Sums of squares for the gap of a qutrit chain with a matrix-product ground state

On an infinite chain with the states |0⟩, |1⟩, |2⟩, Ω has amplitudes ⋯A(s₁)A(s₂)⋯, where
A(0) = [[0,1], [0,−1]]
A(1) = [[1,1], [1,0]]
A(2) = [[1,−1], [1,0]]
In H = Σhᵢ, each h projects 2 adjacent sites on the kernel of their density matrix in Ω. Bound the bulk gap Δ.

All bounds are rounded outwards (lower ones down, upper ones up). The percentage width comes from the printed bounds, as does the percentage after “at least”, which is rounded down.

The entries of A(s₁)A(s₂) give the 2-site states that occur in Ω:
(1,1): |01⟩ + |02⟩ + 2|11⟩ + 2|12⟩
(1,2): −|00⟩ + |11⟩ − |12⟩ + 2|20⟩ + |21⟩ − |22⟩
(2,1): −|01⟩ − |02⟩ + |11⟩ + |12⟩ + |21⟩ + |22⟩
(2,2): |00⟩ + |10⟩ + |11⟩ − |12⟩ + |20⟩ + |21⟩ − |22⟩
They span 4 of 9 dimensions. Products of length 2 span all 2×2 matrices and 3 sites have exactly 4 zero-energy states. So on any longer stretch those differ only by their end indices, and Ω is the infinite chain's only one. The range of h is the orthogonal complement, spanned by these orthogonal vectors (squared norms in brackets):
φ₁ = |01⟩ − |02⟩ (2)
φ₂ = |10⟩ − |11⟩ + |12⟩ + |20⟩ (4)
φ₃ = |10⟩ + |11⟩ − |12⟩ + |20⟩ − 2|21⟩ + 2|22⟩ (12)
φ₄ = 2|01⟩ + 2|02⟩ − |11⟩ − |12⟩ + 3|21⟩ + 3|22⟩ (28)
φ₅ = 6|00⟩ − 7|10⟩ − |11⟩ + |12⟩ + 5|20⟩ − |21⟩ + |22⟩ (114)

The transfer map E(X) = ΣA(s)XA(s)ᵀ is [[2,0,0,3], [2,0,0,−1], [2,0,0,−1], [2,0,0,1]] on X₁₁,X₁₂,X₂₁,X₂₂. From (x + 1)x²(x − 4) = 0 its top eigenvalue is λ = 4, with left eigenvector L = diag(1, 1) and right R = [[3,1], [1,2]]. The next in modulus is −1, so the correlation length is 0.721.

Upper bound. Superpose, with phases zˣ = e^(ikx), the states in which site x has B in place of A, where B(0) = 4e₁₂ − e₂₁, B(1) = 3e₁₂, B(2) = −e₁₁ − 2e₁₂ in matrix units eᵢⱼ. A term of H feels only the copies with B under it, and each φ contributes:
φ | N = ⟨φ|BA + zAB⟩ | tr(N†LNR)/‖φ‖²
φ₁ | −2e₂₂ | 4
φ₂ | −ze₁₁ + (−2+3z)e₁₂ − ze₂₁ + 3ze₂₂ | 19/2 − 5 cos k
φ₃ | −ze₁₁ + (2+3z)e₁₂ − ze₂₁ + 3ze₂₂ | 19/6 + (5/3) cos k
φ₄ | (−8−2z)e₁₁ + 2ze₁₂ + (−4−2z)e₂₁ + 2ze₂₂ | 66/7 + (24/7) cos k
φ₅ | 4ze₁₁ + (4−18z)e₁₂ + 4ze₂₁ + (−6−18z)e₂₂ | 604/57 + (64/57) cos k
The sum 4880/133 + (162/133) cos k, over λ²tr(LR) = 80, is the energy per site: 337/760 at k = π. Less their component 9/10 along Ω, copies 0,1,2,3 sites apart overlap by 259/100, −53/50, 589/1600, −589/6400, and the Fourier sum of all overlaps is the squared norm per site, 683/120. So Δ ≤ 0.0780. The single mode Σₓe^(ikx)(Oₓ − ⟨O⟩)Ω with O = |1⟩⟨0| and k = π gives 388/665. Optimizing B on 1, 2, 3, 4, 5 sites (8, 24, 72, 216, 648 parameters, 2 s) gives Δ ≤ 0.0717, 0.069830, 0.069783, 0.069782, 0.069782 at k = π.

Lower bounds. Let εₘ be the least nonzero level of m consecutive terms with open ends. Terms more than 1 apart commute, so their products are ≥ 0, and ‖h‖ ≤ 1. Squaring the block and adding its translates, as Knabe did, then gives Δ ≥ (mεₘ − 1)/(m − 1), which no length below makes positive. More flexibly, a semidefinite program makes Σᵢⱼhᵢhⱼ/(m − |i − j|) − γΣhᵢ/m + Y⊗1 − 1⊗Y ≥ 0 on the block, where Y acts on the excited states of m − 1 terms, within each class of strings that they connect. Over all translates Y cancels and only distant products are missing, so H² ≥ γH and Δ ≥ γ.
m | largest matrix | εₘ ≥ | unknowns in Y | γ | seconds
2 | 27 | 0.0883 | 15 | 0.0243 | 0.02
3 | 81 | 0.0850 | 276 | 0.06915 | 0.1
4 | 243 | 0.0797 | 3003 | 0.069760 | 9

What mattered at m = 3. Each version of that inequality is limited by a worst block state (uncertified), whose products at distance 0, 1, … add up to about the best γ, in units of its energy. With Y = 0 it has 22, 51, 27% of its energy on successive terms, whereas Y forces equal shares.
version | products by distance | γ
Y = 0 | 1.000, −1.376, 0.017 | none
no products beyond distance 1 | 1.0000, −0.9658 | 0.0342
full | 1.0000, −0.9469, 0.0161 | 0.06915

So 0.069760 ≤ Δ ≤ 0.069782, a width of 0.032% of the upper bound. The level ε₄ exceeds Δ by at least 14%. A ring of 9 sites has gap 0.0735 (uncertified), but these bounds are for the infinite chain.